The 2pπ level of BLi⁷⁺ at R = 1.5 bohr

An electron in ℝ³ has H = −½Δ − 5/r_A − 3/r_B in atomic units, with A and B fixed 1.5 apart. In ξ = (r_A+r_B)/1.5 and η = (r_B−r_A)/1.5, 2pπ has axial angular momentum m = 1, no node in ξ and no node in η. We enclose the 2pπ eigenvalue E.

Bounds are rounded outwards (lower ones down, upper ones up). Gaps and percentages come from the printed numbers, unless stated otherwise.

At R = 0 the level is the 2p state of charge 8, at −8. At large R, 2pπ becomes A's n = 2 parabolic state with n₁ = 0, n₂ = 0, at −25/8.

With E = −(8/9)p², 2r_Ar_B(H−E) splits into
X = −∂(ξ²−1)∂ + 1/(ξ²−1) + p²(ξ²−1) − 12ξ on ξ > 1 and Y = −∂(1−η²)∂ + 1/(1−η²) + p²(1−η²) − 3η on |η| < 1.
Let α be X's lowest eigenvalue, and β Y's lowest. Both grow with p, and they cancel at the p of 2pπ. So any p and λ with α ≥ λ ≥ −β prove E ≥ −(8/9)p², and the reverse inequalities prove the reverse.

For a lower bound take p = 2.41 and λ = −5.5, and put ν = 12/2p = 600/241 and x = 4.82(ξ−1). Expand in Laguerre functions, f = √x e^(−x/2) Σ cₖLₖ⁽¹⁾(x), whose squared norms go as the binomials C(k+1,1). X is the diagonal 9.64(k+1) − ν(ν−1) − 12, plus D†D with D = x d/dx + x/2 − 359/241, minus 2.41/(x+9.64). D†D is a sum of squares that link neighbouring k. The last term is −1/4 plus more squares, since f²x/(x+9.64) is the minimum of (f−d)² + xd²/9.64 over a second series d with coefficients dₖ. Dropping the squares that reach k ≥ 2 can only lower X + 5.5. It leaves a diagonal tail ≥ 18.4 and this form, exact in the proof and rounded here:
−0.8186c₀² + 17.64c₁² + (0.9896c₀ + 2c₁)² + 0.25(c₀ − d₀)² + 0.5(c₁ − d₁)² + 0.05187(d₀ − d₁)².
Gaussian elimination, here and below on the exact form, gives the pivots 0.302 (d₀), 0.204 (c₀), 0.534 (d₁), 2.90 (c₁). Each negative one counts an eigenvalue under λ, and with no negative pivot, α ≥ −5.5.

On series Σ (2l+1)uₗPₗ⁽¹⁾(η) of associated Legendre functions, Y − 5.5 has the form Σ C(l+1,2)[(2l+1)(l²+l−8.5)uₗ² + 3(l+2)(uₗ−uₗ₊₁)² + 5.8081(l+2)(l+3)(uₗ−uₗ₊₂)²/(2l+3)]. Dropping the squares that reach l ≥ 5 leaves a tail ≥ 21.5 and this symmetric 4×4 band matrix:
l | diagonal | to l+1 | to l+2 | pivot
1 | 3.439 | −9 | −13.94 | 3.44
2 | 57.28 | −36 | −49.78 | 33.7
3 | 286.9 | −90 | – | 74.7
4 | 1175 | – | – | 582
With no negative pivot, β ≥ 5.5 and E ≥ −(8/9)(2.41)² ≥ −5.17.

For an upper bound keep every square, but set the coefficients with k ≥ 2 or l ≥ 5 to zero, which can only raise α and β. At p = 2.38, λ = −5.65 and ν = 300/119, X + 5.65 gives
−0.9145c₀² + 17.21c₁² + (1.021c₀ + 2c₁)² + 2(0.02101c₁)² + 0.25(c₀ − d₀)² + 0.5(c₁ − d₁)² + 0.05252(d₀ − d₁)² + 0.1576d₁²,
which is about −1.1 at (d₀, c₀, d₁, c₁) = (7, 9, 0, −1), so α < −5.65. Y − 5.65 gives Σ C(l+1,2)[(2l+1)(l²+l−8.65)uₗ² + 3(l+2)(uₗ−uₗ₊₁)² + 5.6644(l+2)(l+3)(uₗ−uₗ₊₂)²/(2l+3)], which is about −407 at (u₁, u₂, u₃, u₄) = (100, 21, 6, 1). So β < 5.65 and E < −5.03.

Keeping N Laguerre and L Legendre terms, and tuning p, gives these bounds on E. The spreads are the distances between the two bounds on α, and on β, at the true p.
N | L | α spread | β spread | lower | upper | gap/(−E) | time
0 | 0 | – | – | −11.5 | none | – | 7 ms
2 | 2 | 1×10⁻⁵ | 5 | −8.78 | −4.90 | 77% | 8 ms
2 | 4 | 1×10⁻⁵ | 0.1 | −5.116 | −5.049 | 1.3% | 8 ms
2 | 6 | 1×10⁻⁵ | 0.0004 | −5.05119 | −5.05101 | 0.0036% | 7 ms
2 | 8 | 1×10⁻⁵ | 3×10⁻⁷ | −5.0510212 | −5.0510168 | 8.7×10⁻⁵% | 7 ms
3 | 8 | 2×10⁻⁷ | 3×10⁻⁷ | −5.05101776 | −5.05101753 | 4.6×10⁻⁶% | 8 ms
The first row, with no squares, solves 4p + 6/p − 36/p² = 13.25. With long cuts but one whole group of squares omitted, the bound is −8.43 without p²(1−η²) (67% too low), −6.07 without 3(1−η) (20% too low), −5.38 without D†D (6.5% too low) and −5.072 without the differences of the dₖ (0.42% too low).

Uncertified, the eigenfunctions of X and Y for 2pπ have ⟨ξ⟩ = 1.504, ⟨ξ²⟩ = 2.382, ⟨η⟩ = 0.421 and ⟨η²⟩ = 0.333. So ⟨1/r_A⟩ = (4/3)(1.504 + 0.421)/(2.382 − 0.333) = 1.25, ⟨1/r_B⟩ = (4/3)(1.504 − 0.421)/(2.382 − 0.333) = 0.705. Their unrounded values give ⟨−½Δ⟩ = 3.33 and, by the virial theorem, dE/dR = 1.1.

Changing the number of η nodes from 0, cuts that reach a gap of 0.01% before rounding give:
level | ξ, η nodes | p | N | L | E
2pπ | 0, 0 | 2.4 | 2 | 6 | [−5.0512, −5.0510]
3dπ | 0, 1 | 2.0 | 3 | 6 | [−3.5428, −3.5426]
4fπ | 0, 2 | 1.6 | 4 | 7 | [−2.1463, −2.1462]
5gπ | 0, 3 | 1.2 | 4 | 7 | [−1.3247, −1.3245]
6hπ | 0, 4 | 1.0 | 5 | 8 | [−0.90333, −0.90329]